A Landau-level droplet of five spin-polarized fermions at L = 14 with Coulomb repulsion: bounds from smaller clusters

Five spin-polarized fermions in the plane are restricted to one Landau level, with orbitals of angular momentum 0, 1, 2, … and total angular momentum L = 14, which leaves 5 states. A pair of relative angular momentum m (odd) has the energy V_m = (2m − 1)!!/(2m)!!, which is 1/r in the lowest level, scaled. Bound the least interaction energy E.

Bounds are rounded outwards (lower ones down, upper ones up), the certificate's constant down, and the first term of each S(x) up. Gaps come from the printed numbers.

The energy is Σ V_m n_m, where n_m ≥ 0 is the mean number of pairs with that m, so conditions on the n_m bound it from below. The m of the 10 pairs sum to 5/2 times the part of L that isn't in the centre of mass, so Σ m n_m ≤ 5·14/2 = 35, a mean m ≤ 7/2. The optimum, on the convex hull of V_m, is n₃ = 7.5 and n₅ = 2.5, with V₃ = 5/16 and V₅ = 63/256, so E ≥ 7.5·(5/16) + 2.5·(63/256) → 2.95.

The guiding-centre structure factor at wave number √x is a mean square. Averaged over directions, that says S(x) = 2.5 exp(x/2) + Σ n_m L_m(x) ≥ 0, with Laguerre's L_m. With the first term rounded up, that optimum has S(1) ≈ 4.13 + 7.5·(−0.667) + 2.5·(−0.467) ≈ −2.0. Imposing it at 19 points up to x = 5 gives 3.23, at n₁ ≈ 1.79, n₃ ≈ 6.06 and n₇ ≈ 2.15 (rounded afterwards). The rounded certificate is V_m ≥ 0.5475 − 0.0475 m + 0.139 L_m(1) for m = 1, 3, …, 13, so E ≥ 10·0.5475 − 0.0475·35 − 0.139·4.13 ≥ 3.23.

Clusters give another bound. Let e_k(M) be the least energy of k particles with angular momentum M. Any k of the five have the same energy per pair as the whole, and a mean internal M ≤ 14(k − 1)/4, so the lower convex hull of e_k over all M ≤ 14 bounds that energy. Only M near the mean are listed, but the hull also takes in the others, bounded by diagonalization or by the hull for k − 1.
k = 3, mean M ≤ 7: for M = 3 to 12, e₃ ≥ 1.3593, 1.3593, 1.1916, 1.0056, 1.0056, 0.9651, 0.8085, 0.8085, 0.7785, 0.6986. The one internal state at M = 6 has (9 V₁ + 30 V₃ + 9 V₅)/16. The hull rests on M = 6 and 9, so E ≥ (10/3)·[(2/3)·1.0056 + (1/3)·0.8085] ≥ 3.13.
k = 4, mean M ≤ 21/2: for M = 6 to 14, e₄ ≥ 2.5131, 2.5131, 2.361, 2.1831, 2.0142, 2.0142, 1.9015, 1.8523, 1.6933. The hull rests on M = 10 and 14, so E ≥ (10/6)·[(7/8)·2.0142 + (1/8)·1.6933] ≥ 3.29.

From above, the best single configuration, in the orbitals 0, 2, 3, 4, 5, has n₁, n₃, …, n₁₃ ≈ 3.77, 2.75, 1.67, 1.31, 0.49, 0, 0 and, from all its unrounded n_m, E ≤ 3.53. Diagonalization gives 3.39, 3.03, 1.93, 1.06, 0.52, 0.07, 0 and E ≤ 3.45.
bound | largest matrix | E ≥ | gap/3.45 | time
pairs | 1 | 2.95 | 14% | –
pairs and S(x) | 1 | 3.23 | 6.4% | 2 ms
k = 3 | 12 | 3.13 | 9.3% | 10 ms
k = 4 | 15 | 3.29 | 4.6% | 10 ms

For L = 11 to 16, the best of these methods, rerun at each L, put E in [3.72, 3.93], [3.56, 3.79], [3.40, 3.62], [3.29, 3.45], [3.18, 3.30], [3.08, 3.30].